Charge transfer with three strictly correlated electrons on 9 sites of a triangular lattice

A finite lattice model has three electrons, at most one per site. Along two unit vectors at 60°, the sites are A (1,0), B (0,1), C (0,2), D (4,0), E (5,0), F (6,0), G (7,0), H (5,2), J (4,3):

   A     D E F G
  B
   C         H
            J

The Coulomb pair energy 60/r is rounded to w = 60, 35, 30, 23, 20, 17, 17, 15, 14, 13, 12, 12, 11, 11, 10, 10, 9 at squared distances r² = 1, 3, 4, 7, 9, 12, 13, 16, 19, 21, 25, 27, 28, 31, 36, 39, 43. For 0 ≤ x ≤ 0.7 the mean occupations are ρ = A 1 − x, B 0.7 − x, C 0.5, D 0.3, E 0.2, F 0.1 + x, G x, H 0.1, J 0.1. A plan is a mixture of configurations (lists of occupied sites) with these means, and V(x) is the least mean repulsion of any plan.

The pair energies are
   B  C  D  E  F  G  H  J
A 60 35 20 15 12 10 11 12
B    60 17 13 11  9 11 11
C       17 14 11 10 12 13
D          60 30 20 23 20
E             60 30 30 23
F                60 35 23
G                   30 20
H                      60

Lower bounds. For a potential u on the sites, let c be the least of repulsion minus summed u over the 84 configurations. Averaging over a plan gives V(x) ≥ c + Σ u_i ρ_i(x), a line of slope u_F + u_G − u_A − u_B. Each u below is optimal at the stated x, and a configuration that attains c is in brackets.
1. At x = 0, u = (79, 101, 76, 18, 9, 4, 0, 3, 4) has c = 155 − 256 = −101 (ABC) and Σuρ = 196 − 176x, so V ≥ 95 − 176x.
2. At x = 0.7, u = (3, 0, 2, 31, 40, 67, 54, 30, 17) has c = 55 − 97 = −42 (AEG) and Σuρ = 32.7 + 118x, so V ≥ −9.3 + 118x.
3. Lines 1 and 2 cross at x ≈ 0.35, where u = (15, 12, 13, 7, 13, 8, 5, 6, 0) has c = 58 − 36 = 22 (ACF) and Σuρ = 36 − 14x, so V ≥ 58 − 14x.
4. Lines 1 and 3 cross at x ≈ 0.23, where u = (50, 46, 22, 17, 9, 3, 0, 3, 2) has c = 88 − 105 = −17 (ABE) and Σuρ = 100.9 − 93x, so V ≥ 83.9 − 93x.
5. Lines 2 and 3 cross at x ≈ 0.51, where u = (12, 9, 11, 12, 19, 46, 35, 11, 0) has c = 58 − 69 = −11 (ACF) and Σuρ = 36.9 + 60x, so V ≥ 25.9 + 60x.
6. Lines 1 and 4 cross at x ≈ 0.13, where u = (52, 74, 50, 17, 9, 3, 0, 3, 4) has c = 88 − 135 = −47 (ABE) and Σuρ = 136.7 − 123x, so V ≥ 89.7 − 123x.
7. Lines 3 and 4 cross at x ≈ 0.33, where u = (41, 38, 14, 8, 12, 6, 3, 6, 0) has c = 88 − 91 = −3 (ABE) and Σuρ = 80.6 − 70x, so V ≥ 77.6 − 70x.
8. Lines 3 and 5 cross at x ≈ 0.43, where u = (13, 10, 11, 13, 19, 21, 10, 11, 0) has c = 58 − 45 = 13 (ACF) and Σuρ = 36.4 + 8x, so V ≥ 49.4 + 8x.
9. Lines 2 and 5 cross at x ≈ 0.61, where u = (3, 0, 2, 27, 34, 61, 50, 26, 15) has c = 55 − 87 = −32 (AEG) and Σuρ = 29.1 + 108x, so V ≥ −2.9 + 108x.
10. Lines 4 and 6 cross at x ≈ 0.19, where u = (50, 72, 48, 17, 9, 3, 0, 3, 2) has c = 88 − 131 = −43 (ABE) and Σuρ = 132.1 − 119x, so V ≥ 89.1 − 119x.
11. Lines 4 and 7 cross at x ≈ 0.27, where u = (44, 40, 16, 11, 9, 3, 0, 3, 2) has c = 88 − 93 = −5 (ABE) and Σuρ = 85.9 − 81x, so V ≥ 80.9 − 81x.
12. Lines 3 and 8 cross at x ≈ 0.39, where u = (13, 10, 11, 7, 13, 10, 5, 6, 0) has c = 58 − 34 = 24 (ACF) and Σuρ = 31.8 − 8x, so V ≥ 55.8 − 8x.
13. Lines 5 and 8 cross at x ≈ 0.45, where u = (13, 10, 11, 13, 19, 46, 35, 11, 0) has c = 58 − 70 = −12 (ACF) and Σuρ = 38.9 + 58x, so V ≥ 26.9 + 58x.
14. Lines 2 and 9 cross at x = 0.64, where u = (3, 0, 2, 29, 38, 65, 52, 28, 17) has c = 55 − 93 = −38 (AEG) and Σuρ = 31.3 + 114x, so V ≥ −6.7 + 114x.

Upper bounds. At both ends, and wherever the highest line changes, a plan attains it:
x = 0: 0.3 ACD + 0.2 ABC + 0.2 ABE + 0.1 ABF + 0.1 ABH + 0.1 ABJ costs 0.3·72 + 0.2·155 + 0.2·88 + 0.1·83 + 0.1·82 + 0.1·83 = 95.
Lines 1 and 6, x = 5.3/53 = 0.1: 0.2 ABE + 0.2 ACD + 0.2 ACF + 0.1 ABG + 0.1 ABH + 0.1 ABJ + 0.1 BCD costs 0.2·88 + 0.2·72 + 0.2·58 + 0.1·79 + 0.1·82 + 0.1·83 + 0.1·94 = 77.4.
Lines 6 and 10, x = 0.6/4 = 0.15: 0.25 ACF + 0.2 ABE + 0.15 ACD + 0.1 ABG + 0.1 ABH + 0.1 BDJ + 0.05 ACG + 0.05 BCD costs 0.25·58 + 0.2·88 + 0.15·72 + 0.1·79 + 0.1·82 + 0.1·48 + 0.05·55 + 0.05·94 = 71.25.
Lines 10 and 4, x = 5.2/26 = 0.2: 0.3 ACF + 0.2 ABE + 0.1 ABH + 0.1 ACD + 0.1 ACG + 0.1 BDG + 0.1 BDJ costs 0.3·58 + 0.2·88 + 0.1·82 + 0.1·72 + 0.1·55 + 0.1·46 + 0.1·48 = 65.3.
Lines 4 and 11, x = 3/12 = 0.25: 0.35 ACF + 0.2 ABE + 0.2 BDG + 0.1 ACH + 0.05 ACG + 0.05 ADJ + 0.05 BDJ costs 0.35·58 + 0.2·88 + 0.2·46 + 0.1·58 + 0.05·55 + 0.05·52 + 0.05·48 = 60.65.
Lines 11 and 7, x = 3.3/11 = 0.3: 0.4 ACF + 0.3 BDG + 0.1 ABE + 0.1 ACH + 0.1 AEJ costs 0.4·58 + 0.3·46 + 0.1·88 + 0.1·58 + 0.1·50 = 56.6.
Lines 7 and 3, x = 19.6/56 = 0.35: 0.45 ACF + 0.3 BDG + 0.1 AEH + 0.05 ACG + 0.05 AEJ + 0.05 BEJ costs 0.45·58 + 0.3·46 + 0.1·56 + 0.05·55 + 0.05·50 + 0.05·47 = 53.1.
Lines 3 and 12, x = 2.2/6 = 11/30: 7/15 ACF + 4/15 BDG + 0.1 AEH + 1/15 BEJ + 1/30 AEG + 1/30 AGJ + 1/30 CDG costs (7/15)·58 + (4/15)·46 + 0.1·56 + (1/15)·47 + (1/30)·55 + (1/30)·42 + (1/30)·47 = 793/15.
Lines 12 and 8, x = 6.4/16 = 0.4: 0.4 ACF + 0.2 BDG + 0.1 AEH + 0.1 AFJ + 0.1 BEG + 0.1 CDG costs 0.4·58 + 0.2·46 + 0.1·56 + 0.1·47 + 0.1·52 + 0.1·47 = 52.6.
Lines 8 and 13, x = 22.5/50 = 0.45: 0.3 ACF + 0.15 BEG + 0.15 CDG + 0.1 AFH + 0.1 AFJ + 0.1 BDG + 0.05 AEG + 0.05 CDF costs 0.3·58 + 0.15·52 + 0.15·47 + 0.1·58 + 0.1·47 + 0.1·46 + 0.05·55 + 0.05·58 = 53.
Lines 13 and 5, x = 1/2 = 0.5: 0.2 ACF + 0.2 BEG + 0.2 CDG + 0.1 AFG + 0.1 AFH + 0.1 AFJ + 0.1 CDF costs 0.2·58 + 0.2·52 + 0.2·47 + 0.1·82 + 0.1·58 + 0.1·47 + 0.1·58 = 55.9.
Lines 5 and 9, x = 28.8/48 = 0.6: 0.2 CDF + 0.2 CFG + 0.1 AEG + 0.1 AFG + 0.1 AFH + 0.1 AFJ + 0.1 BEG + 0.1 CDG costs 0.2·58 + 0.2·81 + 0.1·55 + 0.1·82 + 0.1·58 + 0.1·47 + 0.1·52 + 0.1·47 = 61.9.
Lines 9 and 14, x = 3.8/6 = 19/30: 4/15 CFG + 7/30 CDF + 2/15 AEG + 0.1 AFG + 0.1 AFH + 1/15 BEG + 1/15 DGJ + 1/30 AFJ costs (4/15)·81 + (7/30)·58 + (2/15)·55 + 0.1·82 + 0.1·58 + (1/15)·52 + (1/15)·60 + (1/30)·47 = 65.5.
Lines 14 and 2, x = 2.6/4 = 0.65: 0.3 CFG + 0.2 CDF + 0.15 AEG + 0.1 AFG + 0.1 AFH + 0.05 BEG + 0.05 DFJ + 0.05 DGJ costs 0.3·81 + 0.2·58 + 0.15·55 + 0.1·82 + 0.1·58 + 0.05·52 + 0.05·73 + 0.05·60 = 67.4.
x = 0.7: 0.4 CFG + 0.2 AEG + 0.1 AFH + 0.1 CDF + 0.1 DFG + 0.1 DFJ costs 0.4·81 + 0.2·55 + 0.1·58 + 0.1·58 + 0.1·110 + 0.1·73 = 73.3.
Mixing neighbouring plans attains it in between, so V is exact throughout. Its greatest sag below its end-to-end chord is 31.05, and relative to that the largest gap was 66% with 2 lines, 25% with 3, 18% with 4, 5.8% with 5, 4.0% with 6, 3.0% with 7, 1.1% with 8, 0.92% with 9 or 10, 0.47% with 11, 0.31% with 12 and 0.13% with 13.

At a kink two potentials are optimal, so their difference stops a combination of counts n from fluctuating:
x | slope | in every optimal plan
0.1 | −176 → −123 | 27n(AB) + 26n(C) + n(DF) = 54, and also n(ABC) = 2
0.15 | −123 → −119 | n(ABCJ) = 2
0.2 | −119 → −93 | n(BC) = 1
0.25 | −93 → −81 | n(ABCD) = 2
0.3 | −81 → −70 | 6n(AD) + 5n(BCJ) = 11
0.35 | −70 → −14 | 28n(FG) + 27n(E) + 26n(HJ) + 25n(CD) = 53, and also n(AB) = 1
11/30 | −14 → −8 | n(F) − n(ABC) = −1
0.4 | −8 → 8 | 11n(F) + 6n(DE) + 5n(GH) = 11, and also n(DEF) = 1
0.45 | 8 → 58 | n(FG) = 1
0.5 | 58 → 60 | n(ABD) = 1
0.6 | 60 → 108 | n(ABC) = 1
19/30 | 108 → 114 | n(EF) − n(ABC) = 0
0.65 | 114 → 118 | n(ABCJ) = 1
For any bias b between −70 and −14, V(x) − bx is least at x = 0.35.